The vorticity at which a superconducting disc nucleates in a non-uniform field

The linearized Ginzburg–Landau operator H = (−i∇ − A)² − 6r² acts on the continuum disc r < 1, with ∂ψ/∂r = 0 at r = 1. The field is B = 8 − 8r², so A_φ = 4r − 2r³. Which angular factor e^(imφ) has the lowest level E, and what is E?

Bounds are rounded outwards (lower ones down, upper ones up). Gaps come from the printed numbers.

The enclosed flux is Φ = 4r² − 2r⁴ quanta, and sector m has the potential (m − Φ)²/r² − 6r². Since 0 ≤ Φ ≤ 2, any m < 0 or m > 2 has a higher potential everywhere than the nearer of those two, and can't be lowest. Put x = r² and write the radial function as r^|m| f(x). For f > 0 obeying the boundary conditions, a sector's lowest level lies within the range of Hf/f (Barta). When its numerator and denominator are expanded in x^j(1 − x)^(n − j), with n the larger degree, Hf/f is a weighted mean of the ratios of their coefficients. Numerical solutions suggest separating the sectors at −1.3.

m = 1: Hf = −4x f″ − 8f′ − (8 − 14x + 16x² − 4x³)f, with f′(1) = −½f(1).
  f = 10 − 7x + 6x² − 4x³ + x⁴, f′ = −7 + 12x − 12x² + 4x³,
  Hf/f = (−24 + 52x − 114x² + 188x³ − 188x⁴ + 102x⁵ − 32x⁶ + 4x⁷)/(10 − 7x + 6x² − 4x³ + x⁴).
The ratios are −24/10 ≈ −2.40, −116/63 ≈ −1.84, −306/174 ≈ −1.76, −442/271 ≈ −1.63, −376/255 ≈ −1.47, −198/144 ≈ −1.38, −66/45 ≈ −1.47, −12/6 ≈ −2.00, all below −1.3.

m = 0: Hf = −4x f″ − 4f′ + (10x − 16x² + 4x³)f, with f′(1) = 0.
  f = 4 + x + x² − x³, f′ = 1 + 2x − 3x²,
  Hf/f = (−4 + 24x − 18x² + 10x³ − 22x⁴ + 20x⁵ − 4x⁶)/(4 + x + x² − x³).
The ratios are −4/4 ≈ −1.00, 0/25 ≈ 0.00, 42/66 ≈ 0.64, 98/93 ≈ 1.05, 80/73 ≈ 1.10, 30/30 ≈ 1.00, 6/5 ≈ 1.20, all above −1.3.

m = 2: Hf = −4x f″ − 12f′ − (16 − 18x + 16x² − 4x³)f, with f′(1) = −f(1).
  f = 17 − 21x + 18x² − 12x³ + 5x⁴ − x⁵, f′ = −21 + 36x − 36x² + 20x³ − 5x⁴,
  Hf/f = (−20 + 66x − 218x² + 440x³ − 528x⁴ + 370x⁵ − 146x⁶ + 36x⁷ − 4x⁸)/(17 − 21x + 18x² − 12x³ + 5x⁴ − x⁵).
The ratios are −20/17 ≈ −1.18, −94/115 ≈ −0.82, −316/347 ≈ −0.91, −602/607 ≈ −0.99, −688/670 ≈ −1.03, −512/476 ≈ −1.08, −248/212 ≈ −1.17, −64/54 ≈ −1.19, −4/6 ≈ −0.67, all above −1.3.

So the ground state has m = 1. Polynomials fitted to flatten Hf/f about the numerical energies, checked exactly, for it and for m = 2, which lies about 0.670 higher:
degree | E ≥ | E ≤ | m = 2 level ≥ | ≤ | E's gap/splitting | seconds
3 | −2.08 | −1.31 | −1.9 | −0.2 | 1.1 | 0.01
4 | −1.73 | −1.62 | −1.15 | −0.86 | 0.16 | 0.01
6 | −1.6738 | −1.6703 | −1.0057 | −0.9989 | 0.0052 | 0.02
8 | −1.672081 | −1.672034 | −1.00227 | −1.00216 | 7.0e-5 | 0.02
11 | −1.672057442 | −1.672057390 | −1.00221916 | −1.00221904 | 7.8e-8 | 0.04

The candidate sectors' lowest levels are about 0.640 (m = 0), −1.672 (m = 1) and −1.002 (m = 2).

The lowest sector as B is scaled:
factor | m | lower | upper
0.3 | 0 | −2.8268 | −2.8267
0.55 | 1 | −2.0957 | −2.0956
0.85 | 1 | −1.9937 | −1.9936
1 | 1 | −1.6721 | −1.6720
1.1 | 1 | −1.3596 | −1.3595